Sturmian bounds for HeH₁₆¹⁷⁺ as a centred cube with a larger concentric cube

Nucleus 1 (charge 2) is at the origin; nuclei 2–9 (charge 1) are 0.4 from the origin along (±1,±1,±1); nuclei 10–17 (charge 1) are 0.8 from the origin along (±1,±1,±1). They are held fixed. An electron in ℝ³, at distances r₁, …, r₁₇ from them, has H = −½Δ − 2/r₁ − 1/r₂ − … − 1/r₁₇ in atomic units. We enclose its ground energy E.

Bounds are rounded outwards (lower ones down, upper ones up), and the ratios Mv/v up for E's lower bound and down for its upper one. Gaps and percentages of −E come from the printed bounds.

The point group Oh makes the sites within {2–9} and {10–17} equivalent. The table gives the distances Rᵢⱼ, the potential of the other charges Zⱼ, and ⟨H⟩ (rounded up) in each nucleus's own 1s orbital. Distances, overlaps and matrices are shown rounded, but used unrounded.
site | to 1 | to 2–9 | to 10–17 | Σ Zⱼ/Rᵢⱼ | 1s energy
1 | – | 0.4 (×8) | 0.8 (×8) | 30.0 | −23.6
2 | 0.4 | 0.462 (×3), 0.653 (×3), 0.8 | 0.4, 0.766 (×3), 1.01 (×3), 1.2 | 27.6 | −14.6
10 | 0.8 | 0.4, 0.766 (×3), 1.01 (×3), 1.2 | 0.924 (×3), 1.31 (×3), 1.6 | 18.9 | −13.0
Site 1 gives E ≤ −23.6, and merging all 18 units of charge gives E ≥ −162.

In the inner product of −½Δ + k²/2, k/rᵢ = Σₙ Pᵢₙ/n, where Pᵢₙ projects on the n² Sturmians of shell n about site i (hydrogen orbitals, all with exponent k). So H ≥ −k²/2 exactly when K = Σ ZᵢPᵢₙ/n is at most k (Birman–Schwinger). Past shell N, replacing 1/n by 1/(N+1) raises K and gives a lower bound on E, while replacing it by 0 gives an upper bound. As Σₙ Pᵢₙ = 1, either leaves a finite matrix.

For N = 1, K ≤ 9 + ½Σ ZᵢPᵢ₁, and that sum's nonzero eigenvalues are those of Mᵢⱼ = S(Rᵢⱼ)Zⱼ, with the overlap S(R) = (1+kR)e^(−kR). For a positive v, the top one lies between the least and greatest (Mv)ᵢ/vᵢ (Collatz–Wielandt). At k = 10.2, S(0.4) = 0.086, S(0.462) = 0.051, S(0.653) = 0.0098, S(0.766) = 0.0036, S(0.8) = 0.0026, S(0.924) = 0.00084 and the rest are under 0.0005. Here are M, with its columns summed over equivalent sites, and a v:
M | 1 | 2–9 | 10–17 | v | Mv/v
1 | 2 | 0.687 | 0.021 | 2 | 2.355
2 | 0.172 | 1.186 | 0.098 | 1 | 1.628
10 | 0.005 | 0.098 | 1.003 | 1 | 1.111
So K ≤ 9 + 2.355/2 ≤ 10.2, and E ≥ −52.02.
For the upper bound, K ≥ Σ ZᵢPᵢ₁. At k = 4.6, S(0.4) = 0.451, S(0.462) = 0.373, S(0.653) = 0.198, S(0.766) = 0.133, S(0.8) = 0.118, S(0.924) = 0.075, S(1.01) = 0.055, S(1.2) = 0.026, S(1.31) = 0.017 and S(1.6) = 0.0053. Here are M, with its columns summed over equivalent sites, and a v:
M | 1 | 2–9 | 10–17 | v | Mv/v
1 | 2 | 3.608 | 0.944 | 15 | 4.657
2 | 0.902 | 2.833 | 1.042 | 10 | 4.603
10 | 0.236 | 1.042 | 1.282 | 4 | 4.772
So K reaches 4.603 ≥ 4.6, and E ≤ −10.58.

More shells, with k tuned, give these bounds in interval arithmetic. Only functions invariant under Oh are needed, as the ground state is positive.
N | functions | tail 18/(N+1) | lower | upper | gap/(−E) | time
1 | 3 | 9 | −50.7 | −10.6 | 141% | 50 ms
2 | 8 | 6 | −32.9 | −18.0 | 52% | 20 ms
3 | 15 | 9/2 | −29.5 | −23.2 | 22% | 30 ms
4 | 26 | 18/5 | −28.7 | −26.4 | 8.1% | 40 ms
6 | 62 | 18/7 | −28.52 | −28.35 | 0.60% | 40 ms
8 | 122 | 2 | −28.497 | −28.454 | 0.15% | 50 ms
12 | 332 | 18/13 | −28.488 | −28.474 | 0.049% | 0.3 s
16 | 704 | 18/17 | −28.4849 | −28.4784 | 0.023% | 1.7 s
20 | 1282 | 6/7 | −28.4839 | −28.4802 | 0.013% | 4.2 s
From N = 12 to 20 the gap falls like N^−2.6. The upper bound passes site 1's −23.6 by N = 4. An uncertified Ritz calculation in 519 Gaussians gives −28.4819.

A cut only misprices the weight beyond it. Here, uncertified, are the N = 20 trial state's weights ⟨Pᵢₙ⟩ in percent, the Gaussians' ⟨1/rᵢ⟩ = −∂E/∂Zᵢ, and the same derivative of the N = 2 lower bound.
site | n=1 | 2 | 3 | 4 | 5 | 6 | n>6 | ⟨1/rᵢ⟩ | at N=2
1 | 54.1 | 39.8 | 5.8 | <0.1 | 0.2 | <0.1 | 0.1 | 3.55 | 5.17
2 | 14.2 | 39.7 | 36.6 | 8.6 | 0.5 | 0.1 | 0.3 | 2.27 | 2.83
10 | 0.7 | 6.1 | 22.4 | 36.8 | 24.9 | 6.2 | 2.9 | 1.25 | 2.09
So ⟨−½Δ⟩ ≈ −28.48 + 2×3.55 + 8×2.27 + 8×1.25 ≈ 6.8. Cutting only some sites from 16 shells to 2 drops the lower bound from −28.49 to −32.15 for {10–17} (13% of −E), −28.85 for {2–9} (1.3%) and −28.49 for {1} (the same to these digits).

Taking one nucleus away, with the others fixed, releases its repulsion less the rise in E:
removed | N | new E | repulsion lost | net energy released
1 | 16 | [−22.2291, −22.2264] | 60 | [53.7425, 53.7489]
2 | 9 | [−26.335, −26.306] | [27.5682, 27.5683] | [25.390, 25.424]
10 | 9 | [−27.262, −27.235] | [18.8992, 18.8993] | [17.650, 17.682]
Losing nucleus 1 provably releases most among these.